An exciton in a polarizable monolayer in a magnetic field

The Rytova–Keldysh attraction with screening length r₀ = 1 is v = ∫₀^∞ e^(−t) dt/√(r² + t²). In excitonic units the relative motion in the continuum plane has H = −½∇² + V, with V = −v + 0.0000125r² for equal masses and zero pseudomomentum in a field B = 0.01. Enclose E, the second level with angular momentum m = 0.

Bounds are rounded outwards (lower ones down, upper ones up), and coefficients so as to lower each tangent and raise the parabola. Gaps and percentages come from the printed numbers.

Near 0, v ≈ ln(1.123/r) + r, and far out v ≈ 1/r − 1/r³. Since V ≥ −1/r, the Coulomb level with one node, n = 3/2, gives E ≥ −1²/(2·1.5²) = −2/9. V is convex in 1/r, so it lies above its tangent at r = 2.7, −0.0407 − 0.8095/r. Hence E ≥ −0.0407 − 0.8095²/(2·1.5²) ≥ −0.1864. V is concave in r², so it lies below the parabola −0.1636 + 0.0006765r² that touches at r = 9. Its frequency is ω = √0.001353, so E ≤ −0.1636 + 3ω ≤ −0.0532.

Some values, each from the unrounded v:
r | r·v | V | tangent | parabola
0.2 | 0.379 | −1.90 | −4.09 | −0.164
0.6 | 0.637 | −1.06 | −1.39 | −0.163
1 | 0.755 | −0.755 | −0.850 | −0.163
3 | 0.930 | −0.310 | −0.311 | −0.158
4 | 0.955 | −0.238 | −0.243 | −0.153
6 | 0.977 | −0.162 | −0.176 | −0.139
8 | 0.986 | −0.122 | −0.142 | −0.120
10 | 0.991 | −0.0978 | −0.122 | −0.0960
30 | 0.999 | −0.0220 | −0.0677 | 0.445

Temple's E ≥ ⟨H⟩ − variance/(ρ − ⟨H⟩) needs a floor ρ under all but two levels of m = 0. The tangent at r = 6.7, with n = 5/2, gives −0.0034 − 0.9547²/(2·2.5²) ≥ −0.0764. That is used as ρ.

Lehmann's and Ritz's bounds from (1 + αr)exp(−αr), with a geometric sequence of α chosen afresh in each row. The moments (uncertified) are Ritz's, and the variance is that of the mixture with the highest Temple bound. Gaps are relative to the last ⟨v⟩.
functions | first α | ratio | ⟨r⟩ | ⟨v⟩ | variance | lower | upper | gap/⟨v⟩ | seconds, given the α
2 | 0.33 | 3 | 6.32 | 0.210 | 0.0012 | −0.154 | −0.130 | 0.10 | 0.04
3 | 0.33 | 3 | 6.30 | 0.213 | 4.4e-4 | −0.1390 | −0.1308 | 0.035 | 0.03
4 | 0.4 | 2 | 5.87 | 0.225 | 2.3e-4 | −0.1364 | −0.1323 | 0.018 | 0.03
6 | 0.4 | 2 | 5.85 | 0.226 | 5.3e-5 | −0.13325 | −0.13239 | 0.0037 | 0.04
9 | 0.1 | 2 | 5.63 | 0.232 | 9.4e-6 | −0.13291 | −0.13274 | 7.3e-4 | 0.05
13 | 0.3 | 1.5 | 5.59 | 0.233 | 1.3e-6 | −0.132803 | −0.132781 | 9.4e-5 | 0.08
18 | 0.2 | 1.5 | 5.59 | 0.233 | 8.9e-8 | −0.1327833 | −0.1327818 | 6.4e-6 | 0.2

So −0.1327833 ≤ E ≤ −0.1327818. Half of the variance comes from r < 0.11 with two functions, and from r < 6.0 with 18. Relative to ⟨v⟩, the earlier lower bounds fall short of the best upper one by 38% (Coulomb) and 23% (tangent).

Varying B:
B | tangent | parabola | lower | upper
0.0035 | −0.1864 | −0.0541 | −0.13321 | −0.13318
0.007 | −0.1864 | −0.0537 | −0.13304 | −0.13301
0.01 | −0.1864 | −0.0532 | −0.13279 | −0.13278
0.014 | −0.1862 | −0.0522 | −0.13237 | −0.13234
0.028 | −0.1857 | −0.0468 | −0.12974 | −0.12971